A one-dimensional cluster A₂B₂ with contact forces

The real line holds two bosons A of mass 1 and two bosons B of mass 3. H = Σpᵢ²/2mᵢ + Σgᵢⱼδ(xᵢ − xⱼ) over six pairs (ħ = 1), where g(AA) = 1, g(AB) = −1 and g(BB) = −4. Is A₂B₂ stable, and where is the bottom E of its spectrum?

Decimal bounds, including those on the margin of stability, are rounded outwards (lower ones down, upper ones up). Percentages come from the printed bounds.

A pair of reduced mass μ has the cusp exp(−κ|x|), with κ = −μg: κ(AA) = −1 × 1/2 = −1/2, κ(AB) = 1 × 3/4 = 3/4 and κ(BB) = 4 × 3/2 = 6. So AB is bound at −½ × 3/4 × 1 = −3/8 and B₂ is bound at −½ × 6 × 4 = −12.

Hall–Post: the internal kinetic energy is the sum of the pairs' relative ones with weights (mᵢ + mⱼ)/8, and each weight divides that pair's energy. Dropping the AA repulsion leaves E ≥ −4 × (3/8)/(1/2) − 12/(3/4) = −19.

Barta: E is at least the least Hψ/ψ of any positive ψ. The product ψ of the six cusps cancels every δ, and decays in each gap at the rate a = Σκ of the pairs spanning it. With vᵢ = −∂ᵢ ln ψ/mᵢ, the four orderings up to reflection have
ordering | a | v | Hψ/ψ = −Σ½mv² | probability
AABB | 1, 3, 15/2 | −1, −2, −3/2, 5/2 | −1/2 − 2 − 27/8 − 75/8 = −61/4 | 140/429
ABAB | 1, 7, 15/2 | −1, −2, −1/2, 5/2 | −1/2 − 6 − 1/8 − 75/8 = −16 | 20/143
ABBA | 1, 7, 1 | −1, −2, 2, 1 | −1/2 − 6 − 6 − 1/2 = −13 | 75/143
BAAB | 15/2, 7, 15/2 | −5/2, 1/2, −1/2, 5/2 | −75/8 − 1/8 − 1/8 − 75/8 = −19 | 4/429
The least value, in BAAB, proves E ≥ −19. The probabilities go as 1/Πa, halved for ABBA and BAAB with no separate mirror image, and averaging gives E ≤ −2032/143 ≤ −14.2097.

The v need not be a gradient. Squaring ∂ᵢ + mᵢvᵢ proves E ≥ −max Σ½mv² whenever the separation speeds of two neighbours, before and after their exchange, add up to at least −2g: −2 for AA, 2 for AB and 8 for BB. The optimum rounds to this, with v reversed and negated in mirror images.
ordering | v | Σ½mv²
AABB | −0.78, −1.78, −1.58, 2.42 | 14.4176
ABAB | −1.23, −1.9, −0.1, 2.34 | 14.38985
ABBA | −1.56, −2, 2, 1.56 | 14.4336
BAAB | −2.17, 0.5, −0.5, 2.17 | 14.3767
In AABB, for instance, AA has 2 × (−1) = −2, AB has 0.2 + 1.8 = 2 with ABAB and BB has 2 × 4 = 8. Hence E ≥ −14.4336.

For an upper bound, let the rate in a gap depend freely on the two groups that it separates: a = 1.3 for A–AB₂, 7.4 for B–A₂B, 3 for A₂–B₂ and 7.2 for AB–AB.
ordering | probability | v | Σ½mv² | contacts Σga
AABB | 0.3789 | −1.3, −1.7, −22/15, 37/15 | 14.64 | 1.3 − 3 − 29.6 = −31.3
ABAB | 0.1579 | −1.3, −59/30, −0.2, 37/15 | 15.79 | −1.3 − 7.2 − 7.4 = −15.9
ABBA | 0.4493 | −1.3, −59/30, 59/30, 1.3 | 13.29 | −1.3 − 28.8 − 1.3 = −31.4
BAAB | 0.0139 | −37/15, 0.2, −0.2, 37/15 | 18.29 | −7.4 + 7.2 − 7.4 = −7.6
The unrounded entries give E ≤ −14.3160, and sums of 3, 8 and 24 such functions, with identical particles told apart and then symmetrized, give −14.3393, −14.3492 and −14.3514 (1.1 s).

Against E ≤ −14.3514, relative gaps are 32% for Hall–Post, 32% for Barta and 0.47% for the unrounded v, whose bound is −14.4183 (10 ms). Dropping the AA repulsion lowers that to −15.039. Uncertified, the optimum's multipliers (and the trial state) give probability 0.372 (0.421) to ABBA, 0.447 (0.404) to AABB and 0.165 (0.161) to ABAB, the trial state's three likeliest orderings, while ⟨δ⟩ is 0.44 (0.54) for AA, 1.25 (1.25) for AB and 6.07 (6.06) for BB.

The same bound on the fragments gives thresholds of at least −13.5112 for A + AB₂, −12 for A₂ + B₂, −3/4 for AB + AB and at least −0.5770 for B + A₂B. So A₂B₂ is stable, by at least 0.8402, or about 5.9% of |E|.